Three spinless fermions in a row of four wells, in one dimension

Three spinless fermions (ħ = m = 1) move in the continuum on the whole line, in the potential v(x) = −5 exp(−(x + 4.5)²) − 6 exp(−(x + 1.5)²) − 5.5 exp(−(x − 1.5)²) − 5 exp(−(x − 4.5)²). They have the Gaussian repulsion w(r) = 2 exp(−r²). E is the lowest level, and E′ the second level.

Bounds, including those on v and orbital energies, are rounded outwards (lower ones down, upper ones up). Tabulated gaps come from the printed numbers.

Cutting the line at ±8 with Neumann conditions can only lower E, and v ≥ −0.001 outside. With one, two or three particles out there, their repulsion dropped and the rest bounded as below, the energy is at least −8.510 − 0.001 = −8.511, −4.473 − 2 × 0.001 = −4.475 or −3 × 0.001 = −0.003. So a lower bound for |x| < 8 holds on the whole line, up to −8.511.

Inside the cuts, orbitals 1 to 5 have energies of at least −4.4723, −4.0480, −3.6185, −3.6169, −1.9993. Dropping w gives E ≥ −4.4723 − 4.0480 − 3.6185 = −12.1388.

A preliminary trial state gives E ≤ −12.11. Bazley's inequality w ≥ P[P(w + c)⁻¹P]⁻¹P − c holds for any projection P and shift c > 0. If P keeps the orbital products with energy under the cutoff −12.11 + 3c, all others stay at or above −12.11, and a finite matrix gives the bound. Projected singly, the pairs in the orbitals (1,2,3), even or odd under exchange, would trade means for harmonic means:
pair | number | ⟨w⟩ | 1/⟨1/(w + 0.2)⟩ − 0.2
(1,2) odd | 1 | 0.015 − 0.004 ≈ 0.011 | 0.006
(1,3) odd | 1 | 0.014 − 0.002 ≈ 0.012 | 0.007
(2,3) odd | 1 | 0.0001 − 2×10⁻⁵ ≈ 0.0001 | 4×10⁻⁵
First order is about −12.1388 + 0.011 + 0.012 + 0.0001 ≈ −12.116. The cutoff −11.51 keeps three states and gives −12.126. The best trial state's main configurations in the first eight orbitals have these uncertified weights.
orbitals | energy | in that matrix's lowest state | in the best trial state
(1,2,3) | −4.4723 − 4.0480 − 3.6185 = −12.1388 | 0.9999 | 0.9991
(1,2,4) | −4.4723 − 4.0480 − 3.6169 = −12.1372 | 0.0001 | 0.0004
all others | – | under 0.0005 | 0.0005

Rayleigh–Ritz with walls at ±8 gives upper bounds, and gaps are relative to w's effect, 0.0218.
c | cutoff | Neumann states | lower | upper | gap | time
0.2 | −11.51 | 3 | −12.126 | −12.115 | 50% | 20 ms
0.7 | −10.01 | 8 | −12.1207 | −12.1158 | 22% | 20 ms
1 | −9.11 | 21 | −12.1192 | −12.1161 | 14% | 30 ms
2 | −6.11 | 96 | −12.11753 | −12.11675 | 3.6% | 40 ms
3 | −3.11 | 299 | −12.117061 | −12.116970 | 0.42% | 70 ms
5 | 2.89 | 1007 | −12.1170013 | −12.1169958 | 0.025% | 0.46 s
So −12.1170013 ≤ E ≤ −12.1169958. Even without w, the enclosures of the orbital energies would leave a gap of 2.3×10⁻⁶. Removing particles in turn leaves two particles in [−8.50998, −8.50997], costing 3.6070158 to 3.6070313, then one particle in [−4.47223, −4.47222], costing 4.03774 to 4.03776.

The same method encloses the other states.
state | bound without w (inside the cuts) | main orbitals and weight | lower | upper | minus E
second level | −12.1372 | (1,2,4), over 99% | −12.1149327 | −12.1149272 | [0.0020631, 0.0020741]
third level | −11.7077 | (1,3,4), over 99% | −11.6962118 | −11.6962069 | [0.4207840, 0.4207944]

Other repulsions give:
w | E | E′ − E
0.2 exp(−r²) | [−12.13637, −12.13636] | [0.00165, 0.00167]
0.5 exp(−r²) | [−12.13298, −12.13296] | [0.00171, 0.00175]
exp(−r²) | [−12.12749, −12.12745] | [0.00180, 0.00188]
3 exp(−r²) | [−12.10724, −12.10707] | [0.00212, 0.00246]